Boundary terms in a cluster bound for the extended Hubbard model on the sawtooth chain at n = 11/8

Spin-½ electrons move on an infinite one-dimensional lattice with sites A and B in each cell. Each cell's bonds, with the far end's cell offset in brackets, are of two types:
  α (base): A–A(1), with t = 1
  β (teeth): A–B, B–A(1), with t = 2
Coordination numbers are 4 for A, and 2 for B.

  H = Σ_bonds [−t T_ij + V n_i n_j] + Σ_sites U d_i,

with T_ij = Σ_σ (c†_iσ c_jσ + h.c.), n_i = n_i↑ + n_i↓ and d_i = n_i↑ n_i↓. Here V = −0.5 and U = 6. There are n = 11/8 electrons per site, or 11/4 per cell, and e is the ground-state energy per site.

Take the cluster A0 B0 A1 B1 A2 B2, with sites numbered 1 to 6 in that order. Sites are named by position, so B1 is site B of cell 1. Which equalities between the means of equivalent operators raise its lower bound on e most, once the weights of H's own terms are optimized?

Bounds are rounded outwards (lower ones down, upper ones up). Gaps and percentages come from the printed numbers.

Averaging a ground state over the lattice's symmetries keeps its energy and gives equivalent terms equal means. So if a cluster operator h has the same total coefficient, for each type of term, as one cell of H − μ Σ n_i, then 2e − 2.75μ = ⟨h⟩, which is at least the lowest level λ of h over all sectors of particle number and Sᶻ. Each bound has its own best μ, and a cluster's means refer to a mixture of the lowest states of h with the right density. The cluster has the bonds α 13 35, β 12 23 34 45 56. Equal weights give
  h = −0.5(T_13 + T_35) − 0.8(T_12 + T_23 + T_34 + T_45 + T_56) + 2(d_1 + d_2 + d_3 + d_4 + d_5 + d_6) − 0.25(n_1 n_3 + n_3 n_5) − 0.2(n_1 n_2 + n_2 n_3 + n_3 n_4 + n_4 n_5 + n_5 n_6) − μ[(1/3)(n_1 + n_2 + n_3 + n_4 + n_5 + n_6)],
and e ≥ −0.80712 at μ ≈ 5.27. The largest sector has 400 states. Some of the means that should agree are (uncertified)
  d_1 0.457, d_3 0.573, d_5 0.371;
  d_2 0.388, d_4 0.364, d_6 0.252;
  T_13 0.270, T_35 0.095;
  n_1 n_3 2.273, n_3 n_5 2.048;
  T_12 0.760, T_23 0.544, T_34 0.599, T_45 0.974, T_56 1.321;
  n_1 n_2 1.877, n_2 n_3 2.109, n_3 n_4 2.020, n_4 n_5 1.621, n_5 n_6 1.397;
  n_1 1.457, n_3 1.572, n_5 1.307;
  n_2 1.388, n_4 1.331, n_6 1.195.
The optimized weights, at μ = 4.92, round to
  h = −0.43 T_13 − 0.57 T_35 − 0.78 T_12 − 0.85 T_23 − 1.16 T_34 − 1.15 T_45 − 0.06 T_56 + 0.79 d_1 + 3.28 d_3 + 1.93 d_5 + 2.43 d_2 + 3.42 d_4 + 0.15 d_6 − 0.25 n_1 n_3 − 0.25 n_3 n_5 − 0.42 n_1 n_2 − 0.08 n_2 n_3 − 0.23 n_3 n_4 − 0.46 n_4 n_5 + 0.19 n_5 n_6 − 0.23 n_1 − 2.97 n_3 − 1.72 n_5 − 1.86 n_2 − 2.63 n_4 − 0.43 n_6.
With 0, 1, 2, … electrons the lowest levels are about 0.00, −4.66, −8.75, −11.23, −13.40, −14.26, −14.64, −14.81, −14.883, −14.883, −14.78, −14.40, −13.68. The proved minimum gives e ≥ [−14.88298 + 4.92 × 2.75]/2 = −0.67649. A separate certificate, not shown, has less rounded coefficients, and its own minimum over all particle numbers gives −0.67630.

Upper bounds come from trial states. Uncorrelated sites, filled at random so as to minimize just the on-site terms, have energy 213/256. A Hartree–Fock state in a quadrupled cell (local spins up to 0.31, a net spin of 0.19 per site, densities that differ by up to 0.25 on equivalent sites) gives e ≤ −0.54080. Matrix-product states of bond dimension 16, 40 and 100 give e ≤ −0.64740, −0.65100 and −0.65153. A gap is the distance from a lower bound to −0.65153, relative to the energy 213/256 + 0.65153 ≈ 1.48356 gained over the uncorrelated sites.

If operators F and G are equivalent in the lattice, a multiple of F − G may be added to h, and the best one forces ⟨F⟩ = ⟨G⟩. We write S_i for the spin at i, X_ij = Σ_σ (c†_iσ c_jσ + h.c.) n_i,−σ and R_kij = c†_k↑ c†_k↓ (c_i↓ c_j↑ + c_j↓ c_i↑) + h.c. For the five types of operator whose means disagree most, among simple ones on up to three orbitals, imposing just the most violated relation gives
  X_46 − X_64, with mean 0.069: e ≥ −0.67515;
  n_5 T_36 − n_3 T_14, with mean 0.048: e ≥ −0.67621;
  X_63 − X_41, with mean 0.042: e ≥ −0.67619;
  R_645 − R_456, with mean 0.042: e ≥ −0.67557;
  X_36 − X_14, with mean 0.037: e ≥ −0.67618.
Each step below makes such trials and keeps the best, reoptimizing all coefficients. An arrow is a translation, and ~ another symmetry.
step | F | G | their sites | ⟨F⟩, ⟨G⟩ before | both after | lower bound | its rise as a share of the starting gap
1 | X_46 | X_64 | B1 B2 ~ B2 B1 | −0.399, −0.468 | −0.428 | −0.67515 | 4.6%
2 | X_62 | X_26 | B2 B0 ~ B0 B2 | 0.309, 0.265 | 0.265 | −0.67477 | 1.5%
3 | X_36 | X_14 | A1 B2 → A0 B1 | 0.092, 0.046 | 0.060 | −0.67459 | 0.7%
4 | X_46 | X_24 | B1 B2 → B0 B1 | −0.427, −0.444 | −0.437 | −0.67443 | 0.6%
5 | X_21 | X_65 | B0 A0 → B2 A2 | 0.681, 0.670 | 0.679 | −0.67430 | 0.5%
6 | n_6 S_3·S_5 | n_4 S_1·S_3 | B2 A1 A2 → B1 A0 A1 | −0.059, −0.069 | −0.064 | −0.67416 | 0.6%
7 | n_1 n_3 n_4 | n_3 n_5 n_6 | A0 A1 B1 → A1 A2 B2 | 2.610, 2.599 | 2.604 | −0.67402 | 0.6%
8 | X_42 | X_64 | B1 B0 → B2 B1 | −0.428, −0.439 | −0.435 | −0.67381 | 0.8%
9 | n_5 S_4·S_6 | n_3 S_2·S_4 | A2 B1 B2 → A1 B0 B1 | −0.257, −0.266 | −0.262 | −0.67377 | 0.2%

At step 5 the largest mismatch, 0.012 between n_2 T_14 and n_4 T_25, would have gained 0.00004, against 0.00013 for the one kept.

Optimizing the weights of H's terms imposes 18 relations and gives −0.67630. Whole families, with P_ij = c†_i↑ c†_i↓ c_j↓ c_j↑ + h.c., Y_ij = Σ_σ (c†_iσ c_jσ + h.c.)(n_i,−σ − n_j,−σ)² and S_ij = ½ c†_i σ c_j + h.c. (σ being the Pauli matrices), add to that:
family | more relations | lower bound | share of that gap closed
+ S_k·S_ij | 28 | −0.67362 | 11%
+ R_kij | 28 | −0.67388 | 10%
+ X_ij | 20 | −0.67398 | 9.4%
+ d_k T_ij | 28 | −0.67460 | 6.9%
+ n_k T_ij | 28 | −0.67471 | 6.4%
+ n_k S_i·S_j | 28 | −0.67505 | 5.0%
+ n_i d_j | 20 | −0.67515 | 4.6%
+ d_k S_i·S_j | 28 | −0.67535 | 3.8%
+ P_ij | 8 | −0.67563 | 2.7%
+ T_ij | 3 | −0.67566 | 2.6%
+ S_i·S_j | 8 | −0.67575 | 2.2%
+ n_k n_i n_j | 8 | −0.67595 | 1.4%
+ Y_ij | 8 | −0.67604 | 1.0%
+ d_i d_j | 8 | −0.67614 | 0.6%
+ n_i n_j | 3 | −0.67615 | 0.6%
+ the families on up to two orbitals together | 78 | −0.67288 | 14%
The first eight families' largest mismatches at the optimized weights are S_4·S_36 0.209 against S_2·S_14 0.181; R_645 −0.106 against R_456 −0.148; X_46 −0.399 against X_64 −0.468; d_6 T_45 0.373 against d_4 T_56 0.343; n_5 T_36 0.205 against n_3 T_14 0.157; n_3 S_1·S_2 −0.216 against n_1 S_2·S_3 −0.225; n_2 d_5 0.636 against n_6 d_3 0.629; d_6 S_2·S_4 −0.024 against d_2 S_4·S_6 −0.029.
The last row took 28 s from a warm start, and the nine chosen relations reach 74% of its gain over their starting point.

The gap 0.02135 of the best bound splits among the terms of H by the difference of their uncertified means:
term | coefficient per site | mean in the bound | in the best trial state | part of the gap
d_i on A | 3 | 0.51920 | 0.51551 | −0.011
d_i on B | 3 | 0.31092 | 0.31141 | 0.001
T_ij on α bonds | −0.5 | −0.43184 | −0.31396 | −0.059
n_i n_j on α bonds | −0.25 | 2.24394 | 2.23463 | 0.002
T_ij on β bonds | −2 | 0.96833 | 0.92135 | 0.094
n_i n_j on β bonds | −0.5 | 1.76306 | 1.77580 | −0.006

Result: −0.67288 ≤ e ≤ −0.65153, a gap of 1.4%. The lower bound comes from adding the families on up to two orbitals together, by a separate certificate that is not shown. The best mean-field energy found, −0.54080, is too high by 0.11073 to 0.13208.